Klein–Gordon levels of a pion bound to an exponential Al nucleus, from both sides

In the continuum in three dimensions (ħ = c = 1, unit mass), (E − V)²ψ = (1 − ∇²)ψ with V = −0.0949[1/r − (1/r + 0.86)e^(−1.72r)]. This models a fixed nucleus with Z = 13, with rounded parameters and no other forces, and mc² is taken as 139.6 MeV. Bound the lowest positive E for ℓ = 0, ℓ = 1 and ℓ = 2. Errors are relative to the binding energy 1 − E.

Bounds are rounded outwards (lower ones down, upper ones up). Errors come from the printed numbers; those marked "under" are worst cases, rounded up.

In each sector, and for any φ(r), completing a square gives 1 − ∇² ≥ M = 1 + φ′ + (2ℓ + 2)φ/r − φ². A solution needs (E − V)² ≥ M somewhere, and V ≤ 0, so E ≥ inf L with L = V + √M. From above, a trial energy E < 1 is at or above the level once ⟨(E − V)²⟩ ≥ 1 + ⟨p²⟩ in some state, so any reduced radial function u gives E ≤ ⟨V⟩ + √(1 + ⟨p²⟩ − ⟨V²⟩ + ⟨V⟩²). From a simple start, and with coefficients from convex optimization, each step adds the term that does best and can be rounded and proved in interval arithmetic, with near ties going to the shorter formula. A few of the others, picked by rank, are compared with it, using unrounded and uncertified optima. The tables give L at a few radii, the lower bound's error, and the time to round and prove it. Errors are measured from the middle of a validated node count's interval.

Take ℓ = 0. As V ≥ −0.0949/r, N = ½ + √(0.25 − 0.00900601) ≈ 0.990911 gives E ≥ N/√(N² + 0.00900601) ≥ 0.99544 (4.0%).
1. With φ = 0.0953, M = 0.1906/r + 0.99091791 and L ≥ 0.99544, tightest at r ≈ 4.8 and ∞.
2. Adding r/√(4 + r²) removes 84% of the error. That gain would be 57% as large with e^(−0.5r) and 11% with e^(−0.1r). With φ = 0.02 + 0.07362r/√(4 + r²), M = 0.04/r + 0.9996 + 0.22086/√(4 + r²) − 0.0029448r/√(4 + r²) − 0.0054199044r²/(4 + r²) − 0.07362r²/(4 + r²)^(3/2) and L ≥ 0.995587, tightest at r ≈ 3.0 and 21.
3. Adding r e^(−0.5r) removes 73% of the error. That gain would be 71% as large with r/√(25 + r²) and 26% with r/(400 + r²). With φ = 0.007 + 0.0862r/√(4 + r²) + 0.00123r e^(−0.5r), φ′ + 2φ/r = 0.014/r + 0.1724(6 + r²)/(4 + r²)^(3/2) + 0.000615(6 − r)e^(−0.5r) and L ≥ 0.9956075, tightest at r ≈ 2.1 and 11.
4. Adding e^(−0.5r) removes 66% of the error. That gain would be 92% as large with r/(25 + r²) and 76% with r/√(400 + r²). The constant drops out. With φ = 0.093235r/√(4 + r²) + 0.00103r e^(−0.5r) + 0.00556e^(−0.5r), φ′ + 2φ/r = 0.18647(6 + r²)/(4 + r²)^(3/2) + 0.000515(6 − r)e^(−0.5r) + 0.00278(4/r − 1)e^(−0.5r) and L ≥ 0.9956126, tightest at r ≈ 1.0, 3.5, 7.3 and 18.
A node count gives 0.995615215 < E < 0.995615216.
step | L(2) | L(7.2) | L(14) | L(25) | L(50) | error | time
1 | 0.99891 | 0.99548 | 0.99548 | 0.99547 | 0.99546 | 4.0% | 30 ms
2 | 0.995861 | 0.995629 | 0.995592 | 0.995588 | 0.995594 | 0.64% | 0.1 s
3 | 0.9956082 | 0.9956151 | 0.9956083 | 0.9956142 | 0.9956262 | 0.18% | 0.2 s
4 | 0.9956617 | 0.9956127 | 0.9956133 | 0.9956144 | 0.9956242 | 0.060% | 0.3 s
u = r e^(−0.091r) has ⟨p²⟩ = 0.008281, ⟨V⟩ ≈ −0.00848532 and ⟨V²⟩ ≈ 0.00011960, so the root is about 1.00410826 and E ≤ 0.9956230 (0.18%). u = r e^(−0.0926√(r² + 2.25)) has ⟨p²⟩ ≈ 0.008346954, ⟨V⟩ ≈ −0.008525960 and ⟨V²⟩ ≈ 0.000119276, so the root is about 1.004141609 and E ≤ 0.99561565 (0.0099%). The Schrödinger level, near 0.9956465 with its rest mass, is too high by about 0.71%.

Take ℓ = 1. As V ≥ −0.0949/r, N = ½ + √(2.25 − 0.00900601) ≈ 1.996995 gives E ≥ N/√(N² + 0.00900601) ≥ 0.998872767 (0.0045%).
1. With φ = 0.0478, M = 0.1912/r + 0.99771516 and L ≥ 0.998856, tightest at r ≈ 4.8 and ∞.
2. Adding r/(4 + r²) removes 99.7% of the error. That gain would be 99.5% as large with r/(2 + r). With φ = 0.047467 + 0.00304r/(4 + r²), M = 0.189868/r + 0.997746883911 + 0.0152/(4 + r²) − 0.00028859936r/(4 + r²) − 0.0060892416r²/(4 + r²)² and L ≥ 0.998872762, tightest at r ≈ 40.
A node count gives 0.9988728182 < E < 0.9988728183.
step | L(10) | L(29) | L(49) | L(76) | L(100) | error | time
1 | 0.998892 | 0.998879 | 0.998872 | 0.998867 | 0.998865 | 1.5% | 30 ms
2 | 0.998872929 | 0.998872769 | 0.998872764 | 0.998872773 | 0.998872779 | 0.0050% | 0.1 s
u = r² e^(−0.048r) has ⟨p²⟩ = 36/15625 = 0.002304, ⟨V⟩ ≈ −0.002277549 and ⟨V²⟩ ≈ 0.000006912, so the root is about 1.001150476 and E ≤ 0.99887293 (0.0099%).

Take ℓ = 2. As V ≥ −0.0949/r, N = ½ + √(6.25 − 0.00900601) ≈ 2.9981981487 gives E ≥ N/√(N² + 0.00900601) ≥ 0.9994994406415 (under 4×10⁻⁶%).
1. With φ = 0.0319, M = 0.1914/r + 0.99898239 and L ≥ 0.999491, tightest at r = ∞.
2. Adding r/(25 + r²) removes 99% of the error. That gain would be about as large with 1/(5 + r). With φ = 0.03163 + 0.00271r/(25 + r²), M = 0.18978/r + 0.9989995431 + 0.01897/(25 + r²) − 0.0001714346r/(25 + r²) − 0.0054273441r²/(25 + r²)² and L ≥ 0.999499391, tightest at r ≈ 94.
A node count gives 0.99949944064 < E < 0.99949944066.
step | L(40) | L(69) | L(110) | L(150) | L(200) | error | time
1 | 0.9995094 | 0.9995024 | 0.9994984 | 0.9994965 | 0.9994952 | 1.7% | 30 ms
2 | 0.999499851 | 0.999499426 | 0.999499396 | 0.999499426 | 0.999499462 | 0.0099% | 0.1 s
u = r³ e^(−0.032r) has ⟨p²⟩ = 16/15625 = 0.001024, ⟨V⟩ ≈ −0.0010122667 and ⟨V²⟩ ≈ 0.0000012296, so the root is about 1.0005117666 and E ≤ 0.999499500 (0.012%). u = r^3.01 e^(−0.0318r) has ⟨p²⟩ ≈ 0.00100453418, ⟨V⟩ ≈ −0.00100259800 and ⟨V²⟩ ≈ 0.00000120544, so the root is about 1.00050204095 and E ≤ 0.9994994430 (0.00047%).

Without the node counts, the best bounds above put the steps from one of these levels to the next between 0.45469 and 0.45515 MeV, and between 0.087460 and 0.087484 MeV.